Entropy of a five-state model with exclusions on the square lattice

Each site of the infinite square lattice is in one of the states a, b, c, d, e. Nearest neighbours must form one of the pairs aa, ab, ac, bc, bd, cd, de, in either order. All allowed configurations have weight 1. Bound κ = lim Z^(1/N), where Z sums these weights on a rectangle of N sites with free boundaries. The entropy per site is ln κ.

Bounds are rounded outwards (lower ones down, upper ones up), and the gaps between them come from the printed numbers.

Let λₙ and μₙ be the growth factors of Z per row on an open strip and on a cylinder, with rows of n sites. Building Z column by column instead uses a matrix S that is symmetric, because the weights are mirror symmetric. Rayleigh's principle for S, with half of a strip as trial vector, gives κ^(n−m) ≥ λₙ/λₘ for odd m < n, and tr Sⁿ gives κⁿ ≤ μₙ for even n (Calkin–Wilf).

Each growth factor is the top eigenvalue of a transfer matrix T. Rows equivalent under spatial symmetry or exchanging b with c form one class. Entry (i, j) sums the weights of all rows of class j that can follow one of class i. Rows that are forbidden, or that nothing can follow, are left out.

Strip of 1, on a, b, d, e: T = [1 2 0 0; 1 1 1 0; 0 2 0 1; 0 0 1 0] has the characteristic factor x³ − x² − 5x − 1, so λ₁ ≈ 2.8662.
Strip of 2, on aa, ab, bc, bd, de: T = [1 4 2 0 0; 1 3 1 2 0; 1 2 1 2 0; 0 2 1 2 1; 0 0 0 2 1] maps (48, 45, 38, 32, 12) to (304, 285, 240, 204, 76), so 240/38 ≤ λ₂ ≤ 204/32. Numerically, λ₂ ≈ 6.3402. Closing it changes nothing, so μ₂ = λ₂.
Strip of 3, on aaa, aab, aba, abc, abd, bab, bac, bcb, bcd, bdb, bdc, bde, dbd, ded, ede: T = [1 4 2 4 0 2 2 2 0 0 0 0 0 0 0; 1 3 2 3 2 1 1 1 2 0 0 0 0 0 0; 1 4 1 2 0 2 2 1 0 2 2 0 0 0 0; 1 3 1 2 1 1 1 1 1 1 1 0 0 0 0; 0 2 0 1 0 2 2 1 0 2 2 2 0 0 0; 1 2 2 2 4 1 0 1 2 0 0 0 2 0 0; 1 2 2 2 4 0 1 0 2 0 0 0 2 0 0; 1 2 1 2 2 1 0 1 2 1 0 0 1 0 0; 0 2 0 1 0 1 1 1 1 1 1 1 0 0 0; 0 0 2 2 4 0 0 1 2 0 0 0 2 1 0; 0 0 2 2 4 0 0 0 2 0 0 0 2 1 0; 0 0 0 0 2 0 0 0 1 0 0 0 2 1 0; 0 0 0 0 0 2 2 1 0 2 2 4 0 0 1; 0 0 0 0 0 0 0 0 0 2 2 4 0 0 1; 0 0 0 0 0 0 0 0 0 0 0 0 2 1 0] maps (55, 48, 52, 42, 37, 48, 45, 40, 26, 35, 32, 12, 29, 13, 5) to (785, 688, 743, 598, 522, 685, 642, 565, 376, 499, 459, 171, 413, 187, 71), so 522/37 ≤ λ₃ ≤ 376/26. Numerically, λ₃ ≈ 14.265.
Cylinder of 3, on aaa, aab, abc, bcd: T = [1 6 6 0; 1 5 4 2; 1 4 3 2; 0 2 2 2] has the characteristic factor x⁴ − 11x³ + 5x² + 19x − 2, so μ₃ ≈ 10.341.
Cylinder of 4, on aaaa, aaab, aabc, abab, abac, abcb, abdb, abdc, bcbc, bcbd, bdbd, bdcd, bded, dede: T = [1 8 8 4 4 8 0 0 2 0 0 0 0 0; 1 7 6 3 3 5 2 2 1 2 0 0 0 0; 1 6 5 2 2 4 2 2 1 2 0 0 0 0; 1 6 4 3 2 4 4 4 1 2 2 2 0 0; 1 6 4 2 3 2 4 4 0 2 2 2 0 0; 1 5 4 2 1 4 3 2 1 3 1 1 0 0; 0 2 2 2 2 3 4 4 1 2 2 2 2 0; 0 2 2 2 2 2 4 4 0 2 2 2 2 0; 1 4 4 2 0 4 4 0 1 4 2 0 0 0; 0 2 2 1 1 3 2 2 1 3 1 1 1 0; 0 0 0 2 2 2 4 4 1 2 2 2 4 1; 0 0 0 2 2 2 4 4 0 2 2 2 4 1; 0 0 0 0 0 0 2 2 0 1 2 2 4 1; 0 0 0 0 0 0 0 0 0 0 2 2 4 1] maps (56, 49, 41, 50, 46, 40, 36, 33, 37, 26, 29, 28, 12, 6) to (1554, 1360, 1134, 1395, 1274, 1117, 995, 918, 1019, 718, 805, 768, 332, 168), so 768/28 ≤ μ₄ ≤ 168/6. Numerically, μ₄ ≈ 27.743.

Each eigenvalue lies between a Rayleigh quotient and the largest ratio (Tv)ᵢ/vᵢ of a positive vector (Collatz–Wielandt), and what follows uses those enclosures unrounded, or the exact values. The table takes the best m, and gives the least gap so far in ln κ over the entropy, Δ ≈ 0.816 per site. The time at n = 5 includes finding μ₅.
n | m | κ ≥ | κ ≤ | gap/Δ | time
2 | 1 | 2.2120 | 2.5180 | 16% | <0.01 s
3 | 1 | 2.2308 | – | 15% | <0.01 s
4 | 3 | 2.2572 | 2.2951 | 2.0% | 0.02 s
5 | 3 | 2.2583 | – | 2.0% | 0.07 s
6 | 5 | 2.2600 | 2.2689 | 0.48% | 0.5 s
7 | 5 | 2.2602 | – | 0.47% | 0.5 s
8 | 7 | 2.2604 | 2.2632 | 0.15% | 17 s

Parity matters here: μ₃^(1/3) = 2.179 is below κ.

Altogether 0.8155 ≤ ln κ ≤ 0.8168. With activities exp(∓0.1) for state a, μ₈ gives κ ≤ 2.1721 and κ ≤ 2.3707. By convexity, with κ ≥ 2.2604, its share ρ of the sites obeys 0.398 ≤ ρ ≤ 0.477.